The spin of five strongly repelling electrons on a seven-site cluster with 12 bonds

The seven sites have one orbital each, and the 12 bonds are 1–2–…–7, 1–4, 1–5, 1–6, 2–4, 2–5 and 3–5. The Hamiltonian is H = −t Σ hᵢⱼ + U Σ nᵢ↑nᵢ↓, where hᵢⱼ = Σσ (c†ᵢσ cⱼσ + h.c.) hops along a bond. Here t = 1, so energies are in units of t.

This finite Hubbard model holds five electrons, and E(S) is its lowest energy with total spin S. Which spin does the ground state have at large U, and from which U on can that be proved?

Each U that suffices for the proof is rounded up, as are bounds marked ≤. Ratios come from the printed numbers.

The one-electron levels are −3.87439, −1.22867, 0, 0.63597, 1, 1.55369 and 1.91339. The fully polarized state fills the lowest five, for an energy of −3.4671 at any U. Let T be the hopping, P project on states with no doubly occupied site, and Q = 1 − P. At U = ∞ only PTP is left.

S | multiplets in P | in Q | lowest of T | lowest of PTP
1/2 | 105 | 385 | −10.2061 | −4.8741
3/2 | 84 | 140 | −8.3415 | −4.7693
5/2 | 21 | 0 | −3.4671 | −3.4671

The doublet wins at U = ∞, and since that state feels no repulsion, its energy E* ≈ −4.8741 is an upper bound at every U. For another spin, let γ be the height of PTP above E*, and κ the depth of T below E*, so that Q(H − E*)Q ≥ U − κ. With B = QTP, the Schur complement shows that this spin lies above E* once U > κ + ‖B(PTP − E*)⁻¹B†‖, and more crudely once U > κ + ‖B‖²/γ. For S = 3/2 the crude value is about 3.4674 + 17.70/0.1048. Keeping all of QHQ gives the exact U at which the spin passes E*. Each value is rounded up and verified (0.04 s in all), and covers every larger U. S = 5/2 has no states in Q, and stays above E*.

S | κ | γ | ‖B‖² | U that suffices: crude | with the resolvent | with all of QHQ
3/2 | 3.4674 | 0.1048 | 17.70 | 173 | 167 | 160

So the ground state is a doublet for every U ≥ 160. The crude test asks for 1.08 times that, and the resolvent for 1.04 times. The doublet's own energy is lower at finite U, and an upper bound found at one U holds for all smaller U. Using it in place of E* extends the proof a step at a time.

from U | E(1/2) ≤ | first other spin to reach it | proved down to U
160 | −5.0061 | 3/2 | 69.2
69.2 | −5.1746 | 3/2 | 39.2
39.2 | −5.3921 | 3/2 | 24.4
24.4 | −5.6763 | 3/2 | 15.6
15.6 | −6.0574 | 3/2 | 9.81
9.81 | −6.5807 | 3/2 | 5.7
5.7 | −7.3283 | 3/2 | 2.53
2.53 | −8.4792 | none | 0

Together these prove S = 1/2 for all U ≥ 0. Uncertified values of E(S) − E*, for the spins that depend on U, are:

U | S = 1/2 | S = 3/2
5 | −2.646 | −1.835
10 | −1.683 | −1.166
20 | −0.957 | −0.633
50 | −0.411 | −0.218
100 | −0.210 | −0.061
200 | −0.106 | 0.021
500 | −0.043 | 0.071

Other electron numbers N < 7 go the same way. Near ties at U = ∞ are left undecided.

N | E* | other S | κ | γ | ‖B‖² | U with the resolvent | with all of QHQ
2 | −6.1172 (S = 0) | 1 | −1.0141 | 1.0141 | 0.00 | 0 | 0
3 | −6.8210 (S = 1/2) | 3/2 | −1.7179 | 1.7179 | 0.00 | 0 | 0
4 | −6.1994 (S = 0) | 1 | 2.7781 | 0.0234 | 17.82 | 701 | 694
4 | the same | 2 | −1.7323 | 1.7323 | 0.00 | 0 | 0
6 | −2.707 (S = 0 or 1, within 0.01) | – | – | – | – | – | –